A one-dimensional cluster A₂B₂ with contact forces

The real line holds two bosons A of mass 9 and two bosons B of mass 1. H = Σpᵢ²/2mᵢ + Σgᵢⱼδ(xᵢ − xⱼ) over six pairs (ħ = 1), where g(AA) = −1, g(AB) = −3 and g(BB) = −4. Is A₂B₂ stable, and where is the bottom E of its spectrum?

Decimal bounds, including those on the margin of stability, are rounded outwards (lower ones down, upper ones up). Percentages come from the printed bounds.

A pair of reduced mass μ has the cusp exp(−κ|x|), with κ = −μg: κ(AA) = 1 × 9/2 = 9/2, κ(AB) = 3 × 9/10 = 27/10 and κ(BB) = 4 × 1/2 = 2. So A₂ is bound at −½ × 9/2 × 1 = −9/4, AB is bound at −½ × 27/10 × 3 = −81/20 and B₂ is bound at −½ × 2 × 4 = −4.

Hall–Post: the internal kinetic energy is the sum of the pairs' relative ones with weights (mᵢ + mⱼ)/20, and each weight divides that pair's energy. That gives E ≥ −(9/4)/(9/10) − 4 × (81/20)/(1/2) − 4/(1/10) = −749/10 = −74.9000.

Barta: E is at least the least Hψ/ψ of any positive ψ. The product ψ of the six cusps cancels every δ, and decays in each gap at the rate a = Σκ of the pairs spanning it. With vᵢ = −∂ᵢ ln ψ/mᵢ, the four orderings up to reflection have
ordering | a | v | Hψ/ψ = −Σ½mv² | probability
AABB | 99/10, 54/5, 37/5 | −11/10, −1/10, 17/5, 37/5 | −1089/200 − 9/200 − 289/50 − 1369/50 = −773/20 | 0.3504
ABAB | 99/10, 119/10, 37/5 | −11/10, −2, 1/2, 37/5 | −1089/200 − 2 − 9/8 − 1369/50 = −719/20 | 0.3180
ABBA | 99/10, 119/10, 99/10 | −11/10, −2, 2, 11/10 | −1089/200 − 2 − 2 − 1089/200 = −1489/100 | 0.1189
BAAB | 37/5, 119/10, 37/5 | −37/5, −1/2, 1/2, 37/5 | −1369/50 − 9/8 − 9/8 − 1369/50 = −5701/100 | 0.2127
The least value, in BAAB, proves E ≥ −5701/100 = −57.0100. The probabilities go as 1/Πa, halved for ABBA and BAAB with no separate mirror image, and averaging with their unrounded values gives E ≤ −38.8730.

The v need not be a gradient. Squaring ∂ᵢ + mᵢvᵢ proves E ≥ −max Σ½mv² whenever the separation speeds of two neighbours, before and after their exchange, add up to at least −2g: 2 for AA, 6 for AB and 8 for BB. The optimum rounds to this, with v reversed and negated in mirror images.
ordering | v | Σ½mv²
AABB | −1.12, −0.12, 3.58, 7.58 | 40.846
ABAB | −1.6, −1.32, 0.98, 6.96 | 40.9338
ABBA | −2.02, −2, 2, 2.02 | 40.7236
BAAB | −6.22, −0.5, 0.5, 6.22 | 40.9384
In AABB, for instance, AA has 2 × 1 = 2, AB has 3.7 + 2.3 = 6 with ABAB and BB has 2 × 4 = 8. Hence E ≥ −40.9384.

For an upper bound, let the rate in a gap depend freely on the two groups that it separates: a = 12 for A–AB₂, 6.9 for B–A₂B, 10.7 for A₂–B₂ and 13.5 for AB–AB.
ordering | probability | v | Σ½mv² | contacts Σga
AABB | 0.3690 | −4/3, 13/90, 3.8, 6.9 | 39.12 | −12 − 32.1 − 27.6 = −71.7
ABAB | 0.2925 | −4/3, −1.5, 11/15, 6.9 | 35.35 | −36 − 40.5 − 20.7 = −97.2
ABBA | 0.0841 | −4/3, −1.5, 1.5, 4/3 | 18.25 | −36 − 54 − 36 = −126
BAAB | 0.2544 | −6.9, −11/15, 11/15, 6.9 | 52.45 | −20.7 − 13.5 − 20.7 = −54.9
The unrounded entries give E ≤ −39.7998, and sums of 3, 8 and 24 such functions, with identical particles told apart and then symmetrized, give −39.8835, −40.1236 and −40.1659 (1.1 s).

Against E ≤ −40.1659, relative gaps are 86% for Hall–Post, 42% for Barta and 1.8% for the unrounded v, whose bound is −40.8916 (10 ms). Uncertified, the optimum's multipliers (and the trial state) give probability 0.375 (0.367) to AABB, 0.266 (0.287) to ABAB and 0.309 (0.274) to BAAB, the trial state's three likeliest orderings, while ⟨δ⟩ is 7.09 (7.64) for AA, 4.94 (4.81) for AB and 3.87 (3.76) for BB.

The same bound on the fragments gives thresholds of at least −16.6051 for A + AB₂, at least −15.0849 for B + A₂B, −81/10 for AB + AB and −25/4 for A₂ + B₂. So A₂B₂ is stable, by at least 23.5608, or about 59% of |E|.